Bounds on the width of the lowest band of a planar rotor in the potential 2 cos φ − 3 cos 6φ

A planar rotor has H = (n − g)² + V in units of its rotational constant, with V = 2 cos φ − 3 cos 6φ and n = −i d/dφ on functions of period 2π. A flux of g quanta threads its ring. Bound the width of the lowest band, Δ, which is the ground energy at g = ½ minus that at g = 0.

Bounds, including derived ones, are rounded outwards (lower ones down, upper ones up). The relative width of Δ's interval comes from the printed numbers.

Gauging g away makes ψ periodic at g = 0 and antiperiodic at g = ½. Let E₀ be the lowest periodic level, and E₊ and E₋ the lowest even and odd antiperiodic ones, so that Δ = min(E₊, E₋) − E₀. In z = cos φ, V = −96z⁶ + 144z⁴ − 54z² + 2z + 3. Each of these states has the sign of a known function G, so μₜ = ∫zᵗ Gψ dφ are moments of a positive measure (Handy and Bessis). Write (H − E)Gh = GR, with primes for d/dz. Then ∫GRψ = 0 for h = zᵗ is their recursion, and their Hankel minors are nonnegative.
For E₀, with G = 1 and μ₀ = 1:
  R = (z² − 1)h″ + zh′ + (−96z⁶ + 144z⁴ − 54z² + 2z + 3 − E)h
  −96μₜ₊₆ + 144μₜ₊₄ − 54μₜ₊₂ + 2μₜ₊₁ + [(t² + 3) − E]μₜ − t(t − 1)μₜ₋₂ = 0
  μ₆ = (3 − E + 2μ₁ − 54μ₂ + 144μ₄)/96
  μ₇ = (4μ₁ − Eμ₁ + 2μ₂ − 54μ₃ + 144μ₅)/96
  μ₈ = (5 − 3E + 6μ₁ − 148μ₂ − 2Eμ₂ + 4μ₃ + 324μ₄)/192
  μ₄μ₆ − μ₅² = (3μ₄ − Eμ₄ + 2μ₁μ₄ − 54μ₂μ₄ + 144μ₄² − 96μ₅²)/96 ≥ 0
For E₊, with G = cos(φ/2) and μ₀ = 1:
  R = (z² − 1)h″ + (2z − 1)h′ + (−96z⁶ + 144z⁴ − 54z² + 2z + 3.25 − E)h
  −96μₜ₊₆ + 144μₜ₊₄ − 54μₜ₊₂ + 2μₜ₊₁ + [0.25(4t² + 4t + 13) − E]μₜ − tμₜ₋₁ − t(t − 1)μₜ₋₂ = 0
  μ₆ = (13 − 4E + 8μ₁ − 216μ₂ + 576μ₄)/384
  μ₇ = (−4 + 21μ₁ − 4Eμ₁ + 8μ₂ − 216μ₃ + 576μ₅)/384
  μ₈ = (23 − 12E + 8μ₁ − 574μ₂ − 8Eμ₂ + 16μ₃ + 1296μ₄)/768
  μ₄μ₆ − μ₅² = (13μ₄ − 4Eμ₄ + 8μ₁μ₄ − 216μ₂μ₄ + 576μ₄² − 384μ₅²)/384 ≥ 0
For E₋, with G = sin(φ/2) and μ₀ = 1:
  R = (z² − 1)h″ + (2z + 1)h′ + (−96z⁶ + 144z⁴ − 54z² + 2z + 3.25 − E)h
  −96μₜ₊₆ + 144μₜ₊₄ − 54μₜ₊₂ + 2μₜ₊₁ + [0.25(4t² + 4t + 13) − E]μₜ + tμₜ₋₁ − t(t − 1)μₜ₋₂ = 0
  μ₆ = (13 − 4E + 8μ₁ − 216μ₂ + 576μ₄)/384
  μ₇ = (4 + 21μ₁ − 4Eμ₁ + 8μ₂ − 216μ₃ + 576μ₅)/384
  μ₈ = (23 − 12E + 40μ₁ − 574μ₂ − 8Eμ₂ + 16μ₃ + 1296μ₄)/768
  μ₄μ₆ − μ₅² = (13μ₄ − 4Eμ₄ + 8μ₁μ₄ − 216μ₂μ₄ + 576μ₄² − 384μ₅²)/384 ≥ 0

An h with R > 0 contradicts this, and so excludes E. For G = 1 and E = −1,
  h = −z⁸ + 20z⁷ − 15z⁶ − 26z⁵ + 23.3z⁴ + 6.8z³ − 11.4z² + 9.3z − 4.9
  h′ = −8z⁷ + 140z⁶ − 90z⁵ − 130z⁴ + 93.2z³ + 20.4z² − 22.8z + 9.3
  h″ = −56z⁶ + 840z⁵ − 450z⁴ − 520z³ + 279.6z² + 40.8z − 22.8
  R = 96z¹⁴ − 1920z¹³ + 1296z¹² + 5376z¹¹ − 4342.8z¹⁰ − 5478.8z⁹ + 5231.6z⁸ + 2520.4z⁷ − 3025.4z⁶ − 575.4z⁵ + 839.6z⁴ + 83.4z³ − 87.6z² − 4.1z + 3.2
R is positive for −1 < z < 1, with minimum 0.020 at z ≈ −0.948. Here h changes sign at z ≈ 0.838. Kept only where h < 0, so that hR < 0, the test function is a trial state of energy below E, so E₀ < −1.
For G = sin(φ/2) and E = −1.4,
  h = z⁸ − 20z⁷ + 40z⁶ + 20z⁵ − 60z⁴ + z³ + 28z² − 11z + 14.43
  h′ = 8z⁷ − 140z⁶ + 240z⁵ + 100z⁴ − 240z³ + 3z² + 56z − 11
  h″ = 56z⁶ − 840z⁵ + 1200z⁴ + 400z³ − 720z² + 6z + 56
  R = −96z¹⁴ + 1920z¹³ − 3696z¹² − 4800z¹¹ + 11466z¹⁰ + 3866z⁹ − 13451.35z⁸ − 1005z⁷ + 7596.72z⁶ + 15z⁵ − 2011.08z⁴ + 26.65z³ + 219.98z² + 5.71z + 0.0995
R is positive for −1 < z < 1. As h > 0 too, the local energy E + R/h exceeds E, and E₋ > −1.4 (Barta).
The table has the best bounds found as more moments are used, each with an exactly checked h. Diagonalization guides the search for E.

moments up to | E₀ | E₊ | E₋ | Δ | seconds
z⁶ | [−5.01, 4.75] | [−4.78, 5.01] | [−4.77, 5.01] | ≤ 10.1 | 0.1
z⁸ | [−4.10, 1.95] | [−2.60, 3.60] | [−4.08, 1.96] | ≤ 6.06 | 0.1
z¹⁰ | [−4.08, 1.93] | [−2.30, 3.18] | [−3.65, 1.89] | ≤ 5.97 | 0.1
z¹² | [−1.73, 0.83] | [−0.53, 1.38] | [−1.53, −0.17] | ≤ 1.56 | 0.2
z¹⁶ | [−1.34, −1.07] | [0.34, 0.54] | [−1.31, −1.08] | ≤ 0.26 | 0.2
z²⁰ | [−1.2035, −1.2002] | [0.4397, 0.4432] | [−1.1984, −1.1952] | [0.0018, 0.0083] | 0.4
z²⁴ | [−1.20206, −1.20159] | [0.44115, 0.44164] | [−1.19686, −1.19669] | [0.00473, 0.00537] | 0.5
z²⁸ | [−1.201829, −1.201815] | [0.4414009, 0.4414104] | [−1.1967796, −1.196769] | [0.0050354, 0.0050600] | 0.8
z³² | [−1.20182221, −1.20182215] | [0.44140559, 0.44140565] | [−1.19677471, −1.19677466] | [0.00504744, 0.00504755] | 1

The last interval for Δ has a width of 2.2×10⁻⁵ times its midpoint. At g = ½ the ground state is odd about φ = 0 in this gauge, and the first excitation energy lies in [1.63818025, 1.63818036].

The same method gives Δ as the moment of inertia is scaled, with V and the unit of energy kept.

factor | Δ
0.5 | [0.061003, 0.061035]
1 | [0.00504744, 0.00504755]
2 | [0.0001270179, 0.0001270205]
3 | [0.000005789, 0.000005803]